Low levels of the Hellmann pseudopotential in two dimensions, bounded by tangent power laws

In the continuum in two dimensions, H = −½∇² + V(r) in atomic units, with V(r) = −1/r + 0.5e^(−0.5r)/r. A level (n,ℓ) has n radial nodes and angular momentum ℓ. Bound (0,0), (0,1), (1,0), (1,1), (0,3), (1,2), (0,4), (1,3) and (3,0), with errors relative to each level's binding energy.

Bounds are rounded outwards (lower ones down, upper ones up). Errors and gaps come from the printed numbers.

Here V′ = 1/r² − 0.25(2 + r)e^(−0.5r)/r² is positive, and V″ = 0.125(8 + 4r + r²)e^(−0.5r)/r³ − 2/r³. If V is a convex function of h(r), each tangent c + a h lies below V and bounds every level from below, by min–max. Concavity gives upper bounds. Any contact radius t is valid. The tables round the best t, and give the tangent's a and c, the level in the potential a h, and the bound that results. Errors are measured from the middle of the node count's intervals, in the last table.

For h = −1/r, rV″ + 2V′ = 0.125e^(−0.5r) is positive, so V is convex in h. Then a = 1 − 0.25(2 + t)e^(−0.5t) and c = −0.25e^(−0.5t). The Coulomb levels give E ≥ c − 0.5a²/N², with N = n + ℓ + 0.5. This is best where t³V′ = t − 0.25t(2 + t)e^(−0.5t) equals N².
level | N | t | a | c | level of a h | lower | error
(0,0) | 0.5 | 0.49 | 0.5128 | −0.1957 | −0.5259 | −0.722 | 3.0%
(0,1) | 1.5 | 3.1 | 0.7294 | −0.0531 | −0.1182 | −0.172 | 7.6%
(1,0) | 1.5 | 3.1 | 0.7294 | −0.0531 | −0.1182 | −0.172 | 19%
(1,1) | 2.5 | 6.8 | 0.92658 | −0.00834 | −0.06868 | −0.0771 | 15%
(0,3) | 3.5 | 12.3 | 0.99237 | −0.000533 | −0.040196 | −0.04073 | 0.94%
(1,2) | 3.5 | 12.3 | 0.9924 | −0.00053 | −0.04020 | −0.0408 | 5.3%
(0,4) | 4.5 | 20 | 0.999750 | −0.0000113 | −0.0246790 | −0.024691 | 0.11%
(1,3) | 4.5 | 20 | 0.99975 | −0.0000113 | −0.0246790 | −0.02470 | 1.1%
(3,0) | 3.5 | 12.3 | 0.9924 | −0.00053 | −0.04020 | −0.0408 | 20%

For h = r², rV″ − V′ = 0.125(12 + 6r + r²)e^(−0.5r)/r² − 3/r² is negative, so V is concave in h. Then a = 0.5/t³ − 0.125(2 + t)e^(−0.5t)/t³ and c = 0.125(6 + t)e^(−0.5t)/t − 1.5/t. The oscillator gives E ≤ c + M√(0.5a), with M = 4n + 2ℓ + 2. This is best where t³V′ = t − 0.25t(2 + t)e^(−0.5t) equals 0.25M².
level | M | t | a | c | level of a h | upper | error
(0,0) | 2 | 1.66 | 0.06569 | −0.6521 | 0.3625 | −0.289 | 59%
(0,1) | 4 | 4.7 | 0.004047 | −0.2920 | 0.1799 | −0.112 | 30%
(1,0) | 6 | 9.3 | 0.0006048 | −0.15932 | 0.10434 | −0.054 | 63%
(1,1) | 8 | 16 | 0.00012189 | −0.09369 | 0.06245 | −0.0312 | 53%
(0,3) | 8 | 16 | 0.00012189 | −0.09369 | 0.06245 | −0.0312 | 23%
(1,2) | 10 | 25 | 0.0000319992 | −0.0599994 | 0.0399995 | −0.0199 | 49%
(0,4) | 10 | 25 | 0.0000319992 | −0.0599994 | 0.0399995 | −0.0199 | 19%
(1,3) | 12 | 36 | 0.00001072 | −0.04167 | 0.02778 | −0.0138 | 44%
(3,0) | 14 | 49 | 4.250×10⁻⁶ | −0.03061 | 0.02041 | −0.0102 | 70%

For h = −1/√r, rV″ + 3V′/2 = 0.125(2 + r + r²)e^(−0.5r)/r² − 0.5/r² is negative, so V is concave in h. Then a = 2/√t − 0.5(2 + t)e^(−0.5t)/√t and c = 1/t − 0.5(1 + t)e^(−0.5t)/t. By scaling, E ≤ c + 0.5ε(2a)^(4/3), where ε is a node-count bound for −∇² − 1/√r.
level | ε | t | a | c | level of a h | upper | error
(0,0) | −0.64565 | 0.74 | 1.2249 | 0.5393 | −1.0661 | −0.526 | 25%
(0,1) | −0.34283 | 3.5 | 0.81361 | 0.17400 | −0.32808 | −0.1540 | 3.7%
(1,0) | −0.30432 | 4.5 | 0.7813 | 0.1578 | −0.2759 | −0.118 | 19%
(1,1) | −0.2329 | 8.7 | 0.65465 | 0.10775 | −0.16680 | −0.0590 | 12%
(0,3) | −0.20059 | 13.1 | 0.549596 | 0.07557 | −0.11377 | −0.0382 | 5.3%
(1,2) | −0.19158 | 15 | 0.5152 | 0.06637 | −0.09969 | −0.0333 | 14%
(0,4) | −0.17046 | 21 | 0.43637 | 0.04760 | −0.07108 | −0.0234 | 5.1%
(1,3) | −0.16457 | 24 | 0.4082 | 0.04166 | −0.06279 | −0.0211 | 14%
(3,0) | −0.17237 | 21 | 0.43637 | 0.04760 | −0.07188 | −0.0242 | 29%

A validated node count gives the true levels. They are shown with the gap between the best bounds above, the uncertified mean radius, and the local power 1 + rV″/V′ there:
level | E between | envelope gap | ⟨r⟩ | power
(0,0) | −0.7010 and −0.7009 | 28% | 0.951 | −0.87
(0,1) | −0.15992 and −0.15991 | 11% | 4.09 | −0.66
(1,0) | −0.1449 and −0.1448 | 37% | 5.17 | −0.71
(1,1) | −0.06710 and −0.06709 | 27% | 10.7 | −0.93
(0,3) | −0.040353 and −0.040352 | 6.3% | 14.3 | −0.98
(1,2) | −0.03874 and −0.03873 | 19% | 17.5 | −0.99
(0,4) | −0.0246640 and −0.0246639 | 5.2% | 22.6 | −1.00
(1,3) | −0.024436 and −0.024435 | 15% | 26.4 | −1.00
(3,0) | −0.03406 and −0.03405 | 49% | 22.1 | −1.00

Of the eight steps between these levels in order of energy, the envelopes prove (0,0) < (0,1), (1,0) < (1,1) and (1,1) < (0,3).